Certified bond orders and charges of pentalene in the Pariser–Parr–Pople model

The molecule is C₈H₆, with the SMILES C1=CC2=CC=CC2=C1. Its eight carbons, numbered in that order, have one π orbital each, and the nine bonds are 1–2–…–8, 1–8 and 3–7. The Hamiltonian is H = −t Σ hᵢⱼ + U Σ nᵢ↑nᵢ↓ + Σ Vᵢⱼ(nᵢ − 1)(nⱼ − 1), where hᵢⱼ = Σσ (c†ᵢσ cⱼσ + h.c.) hops along a bond. Here t = 2.4 eV and U = 11.26 eV. The geometry is idealized as flat, with bonds of 1.4 Å and regular rings. The last sum has each pair of atoms once. At r Å apart, Vᵢⱼ is Ohno's form U/√(1 + (Ur/14.4)²) rounded to 0.01 eV, which at the shortest distances gives 7.59 eV at 1.40 Å, 5.54 eV at 2.265 Å and 4.87 eV at 2.663 Å.

Consider the lowest state of this finite lattice model with eight π electrons and total spin S = Sᶻ = 0, or the equal mixture if there are several. We bound its expectation values of 10 local operators X, such as h₁₂, n₃, n₂↑n₂↓ and S₁·S₂. A bond's order is ⟨hᵢⱼ⟩/2.

Bounds are rounded outwards (lower ones down, upper ones up, after a tiny safety margin that can shift even round values). Ratios and percentages come from the printed numbers.

The Hückel levels are −5.623, −3.394, −2.400, −1.130, 0, 3.394, 4.353 and 4.800 eV, so eight free electrons close a shell below a gap of 1.130 eV. Atom by atom, the frontier orbitals are (0.51, 0.12, −0.46, 0.12, 0.51, 0.12, −0.46, 0.12) at −1.130 eV and (0, 0.50, 0, −0.50, 0, 0.50, 0, −0.50) at 0 eV. A Lanczos vector of spin 0 over 4900 determinants shows that the lowest singlet has ⟨H⟩ ≤ −17.7620 eV, against −16.6220 eV for the best determinant found, a correlation energy of 1.1400 eV. So that singlet's ⟨X⟩ lies between the least and greatest values over all moments that obey its ceiling on ⟨H⟩, make ⟨A†B⟩ a positive semidefinite matrix, and have ⟨A†Z⟩ = 0 for Z = Σnᵢ − 8 and the total Sᶻ and S⁺. They are also invariant under spin rotations and the four permutations of the atoms that preserve H. A and B run over 1, cᵢσ, nᵢ, nᵢ↑nᵢ↓, cᵢ↑cᵢ↓ and the spins Sᵢ and the families below, together with adjoints, spin-rotated images and i ↔ j.

level | added | moments | ⟨H⟩ ≥ | room under the ceiling | room/correlation energy | seconds for all X
1 | nᵢ↓cᵢ↑ on the 8 atoms | 96 | −21.3956 | 3.6336 | 319% | 1.1
2 | c†c and cc on all 28 pairs (the D, Q and G conditions); Sᶻᵢcⱼ↑ + S⁻ᵢcⱼ↓ on the 9 bonds | 464 | −18.1536 | 0.3916 | 34% | 13
3 | nᵢcⱼ↑ on the 9 bonds; c†ⱼ↓cᵢ↑cᵢ↓ on the 9 bonds; Sᶻᵢcₖ↑ + S⁻ᵢcₖ↓ on the 12 pairs i, k two bonds apart | 1014 | −18.0100 | 0.2480 | 22% | 42
4 | stationarity conditions, ⟨[H, A†B]⟩ = 0, true of any eigenstate, for A and B of the form cᵢ↑ or nᵢ↓cᵢ↑ | 1033 | −18.0096 | 0.2476 | 22% | 45

Each end of each interval on ⟨X⟩ has its own verified certificate.

X | free electrons | level 1 | level 2 | level 3 | level 4 | symmetry-averaged trial state
h₁₂ | 1.300 | [0.59, 1.42] | [1.00, 1.34] | [1.050, 1.322] | [1.074, 1.298] | 1.257
h₂₃ | 1.049 | [0.28, 1.42] | [0.74, 1.19] | [0.800, 1.160] | [0.849, 1.125] | 0.967
h₃₇ | 1.062 | [−0.74, 1.93] | [0.35, 1.44] | [0.441, 1.371] | [0.521, 1.256] | 1.107
h₁₂ − h₂₃ | 0.251 | [−0.75, 1.12] | [−0.15, 0.55] | [−0.084, 0.490] | [−0.024, 0.413] | 0.290
n₂ | 0.815 | [0.50, 1.43] | [0.72, 1.09] | [0.749, 1.055] | [0.810, 1.028] | 0.840
n₃ | 1.198 | [0.47, 1.62] | [0.89, 1.32] | [0.927, 1.285] | [0.973, 1.209] | 1.164
n₂↑n₂↓ | 0.166 | [0.00, 0.48] | [0.054, 0.209] | [0.070, 0.199] | [0.084, 0.185] | 0.116
n₃↑n₃↓ | 0.359 | [−0.01, 0.68] | [0.10, 0.42] | [0.136, 0.393] | [0.153, 0.356] | 0.309
S₁·S₂ | −0.158 | [−0.68, 0.68] | [−0.315, −0.154] | [−0.298, −0.163] | [−0.298, −0.166] | −0.213
S₂·S₃ | −0.103 | [−0.66, 0.66] | [−0.29, −0.05] | [−0.263, −0.067] | [−0.260, −0.072] | −0.115

Level 3 proves that the interaction lowers ⟨S₁·S₂⟩. No level proves that bond 1–2 has a higher order than 2–3, that the interaction lowers ⟨n₂↑n₂↓⟩, that atom 3 has a negative π charge or that atom 2 has a positive π charge, as in the trial state. Subtracting level 4's intervals of h₁₂ and h₂₃ would give [−0.051, 0.449], 1.14 times as wide as bounding the difference itself. Stationarity narrows the intervals by 2% for S₁·S₂ up to 34% for n₃.

A worse trial state raises the ceiling. At level 3 the interval for h₂₃ then grows like this:

ceiling raised by | room | interval | width/√room
0 | 0.2480 | [0.800, 1.160] | 0.72
0.2 | 0.4480 | [0.730, 1.211] | 0.72
0.7 | 0.9480 | [0.599, 1.285] | 0.70
4 | 4.2480 | [0.090, 1.411] | 0.64

From the first row to the third, the width goes as the room to the power 0.48, near the ½ expected if the least energy at fixed ⟨X⟩ is quadratic in ⟨X⟩.